Exactly solvable pieces for the SU(3) Heisenberg model on a 1/6-depleted triangular lattice, J = (1, 1, 1/2)

SU(3) spins, each with three colours, sit on an infinite triangular lattice with 1/6 of its sites removed. Its 2D cell has ten sites (A, B1 to B6, C1 to C3), and C2(1,−1) is C2 shifted by (1,−1) cells. Each cell's 24 bonds form three symmetry classes:
class 1, J₁ = 1: A–B1, A–B2, A–B3, A–B4, A–B5, A–B6 (making six-arm stars)
class 2, J₂ = 1: B1–B3, B1–B5, B2–B4, B2–B5, B3–B6, B4–B6 (making hexagons)
class 3, J₃ = 1/2: B1–C1, B1–C2, B2–C2(1,−1), B2–C3(0,−1), B3–C2, B3–C3, B4–C1(1,0), B4–C2(1,−1), B5–C1, B5–C3(0,−1), B6–C1(1,0), B6–C3 (making a connected net)
H = Σ J Pᵢⱼ counts each bond once, and Pᵢⱼ swaps two sites' colours. Bound the ground-state energy per site, e.

Decimal bounds are rounded outwards (lower ones down, upper ones up). Gaps and percentages come from the printed numbers.

Let pₖ be the mean of ⟨P⟩ over class k. The classes have 3/5, 3/5 and 6/5 bonds per site, so e = (3/5)p₁ + (3/5)p₂ + (3/5)p₃. An operator inequality on a small piece, averaged over its symmetry copies, constrains p₁, p₂ and p₃ in any state. Minimizing e under such constraints gives a lower bound. A piece's sites are numbered as listed. The sum C of all swaps within a set equals Σ (column − row) over the boxes of its Young diagram, which has at most three rows, and subsets' diagrams combine by the Littlewood–Richardson rule. Diagrams are given by row lengths, in the order of the C terms.

Single bonds allow −1 ≤ p₁, p₂, p₃ ≤ 1, so e ≥ −9/5, with the optimum p = (−1, −1, −1).

Stars.
(a) On the five-arm star {B1, A, B3, B5, C1, C2}, P₁₂+P₁₃+P₁₄+P₁₅+P₁₆ = C(1…6) − C(2…6) has minimum −2, at [3,2,1] [3,2] (C = 0, 2) and [4,1,1] [4,1] (C = 3, 5), and next −1, for example at [2³] [2,2,1] (C = −3, −2). Its bonds 1–2 (class 1), 1–3, 1–4 (class 2) and 1–5, 1–6 (class 3) give p₁ + 2p₂ + 2p₃ ≥ −2, which the last optimum's −5 violates.
(b) On the six-arm star {A, B1, B2, B3, B4, B5, B6}, P₁₂+P₁₃+P₁₄+P₁₅+P₁₆+P₁₇ = C(1…7) − C(2…7) has minimum −2, at [3,3,1] [3,3] (C = 1, 3), [4,2,1] [4,2] (C = 3, 5) and [5,1,1] [5,1] (C = 7, 9), and next −1. Its six bonds of class 1 give 6p₁ ≥ −2, which the last optimum's −6 violates.
By (a) and (b), e = (3/10)(p₁ + 2p₂ + 2p₃) + (1/20)(6p₁) ≥ −3/5 − 1/10 = −7/10, now at p = (−1/3, −1/3, −1/2).

Simplices gain nothing, as p = (−1/3, −1/3, −1/2) still satisfies both inequalities kept for these pieces: 2p₁ + p₂ ≥ −3, from equal weights on the triangle {A, B1, B3}; and p₂ + 2p₃ ≥ −3, from equal weights on the triangle {B1, B5, C1}.

Complete multipartite pieces.
(c) On the square {A, B1, B3, B5} (opposite corners first), P₁₃+P₁₄+P₂₃+P₂₄ = C(1…4) − C(3,4) − C(1,2) has minimum −2, at [2,1,1] [2] [1,1] (C = −2, 1, −1) and [2,2] [2] [2] (C = 0, 1, 1), up to swapping like groups of sites, and next 0, for example at [2,1,1] [1,1] [1,1] (C = −2, −1, −1). Its bonds 1–3, 1–4 (class 1) and 2–3, 2–4 (class 2) give 2p₁ + 2p₂ ≥ −2, which the last optimum's −4/3 satisfies.
They gain nothing, as p = (−1/3, −1/3, −1/2) still satisfies both inequalities kept for these pieces. The other is 2p₁ + 2p₃ ≥ −2, from equal weights on the square {A, C1, B1, B5} (opposite corners first).

Pieces with weighted inner bonds gain nothing, as p = (−1/3, −1/3, −1/2) still satisfies all 43 inequalities kept for these pieces, which aren't listed here.

Trial states give upper bounds.
A group of n sites, antisymmetrized in n colours, has P = −1 inside. Between groups of n and m sites with s colours in common, ⟨P⟩ = s/(nm).
Colour {A, B2, B4} with 1,2,3, {B1, B5, C1} with 1,2,3, {B3, B6, C3} with 1,2,3 and {C2} with 1, and repeat in every cell. Then p₁ = (2 × (−1) + 4 × 1/3)/6 = −1/9, p₂ = (3 × (−1) + 3 × 1/3)/6 = −1/3 and p₃ = (4 × (−1) + 8 × 1/3)/12 = −1/9, so e ≤ −1/3 < −0.3333.
Random colours have e = 3/5, and the trial state gains 14/15 on that.

Each row keeps the pieces above it, except in the last column. Gaps run from the exact fractions above to the −1/3 of the trial state, relative to that gain.
pieces added | inequalities kept for these pieces (the strongest for each left side) | e ≥ | gap | e ≥ from these and single bonds
single bonds | 6 | −1.8000 | 157% | −1.8000
stars | 14 | −0.7000 | 39% | −0.7000
simplices | 2 | −0.7000 | 39% | −1.8000
complete multipartite pieces | 2 | −0.7000 | 39% | −1.2000
pieces with weighted inner bonds | 43 | −0.7000 | 39% | −1.0000
The last column also rests on:
  3p₁ + 6p₂ ≥ −5, from weights 3 (2–3, 2–4) and 1 (1–2, 1–3, 1–4) on the braced square {A, B5, B1, B2}
  3p₁ + p₂ + 4p₃ ≥ −4, from weights 2 (3–4, 3–5) and 1 (1–2, 1–3, 1–4, 1–5) on the 5-site piece {B1, C1, B3, A, C2}
  for complete multipartite pieces, e = (3/5)p₃ + (3/10)(2p₁ + 2p₂) ≥ −3/5 − 3/5 = −6/5
  for pieces with weighted inner bonds, e = (3/25)p₃ + (2/25)(3p₁ + 6p₂) + (3/25)(3p₁ + p₂ + 4p₃) ≥ −3/25 − 2/5 − 12/25 = −1
Of the inequalities kept in all rows together, 53 aren't printed above, as no bound in the table needs them.

So −0.7000 ≤ e ≤ −0.3333. The trial state leaves slack 1 in (a) and 4/3 in (b). Multiplied by 3/10 and 1/20, that is 82% and 18% of the gap of 11/30. With e ≤ −1/3, single bonds and the lettered inequalities force −0.334 ≤ p₁ ≤ 0.889; p₂ ≤ 0.778; p₃ ≤ 0.445.

With unweighted pieces alone, the bound depends on the number of colours as follows:
colours | inequalities that decide | e ≥
2 | 2p₁ + p₂ ≥ 0 (triangle); p₂ + 2p₃ ≥ 0 (triangle) | 0
3 | p₁ + 2p₂ + 2p₃ ≥ −2 (five-arm star); 6p₁ ≥ −2 (six-arm star) | −7/10
4 | p₁ + 2p₂ + 2p₃ ≥ −3 (five-arm star); 6p₁ ≥ −3 (six-arm star) | −21/20
5 | p₁ + 2p₂ + 2p₃ ≥ −4 (five-arm star); 6p₁ ≥ −4 (six-arm star) | −7/5
6 | p₂ ≥ −1 (bond); p₃ ≥ −1 (bond); 6p₁ ≥ −5 (six-arm star) | −17/10
8 | p₁ ≥ −1 (bond); p₂ ≥ −1 (bond); p₃ ≥ −1 (bond) | −9/5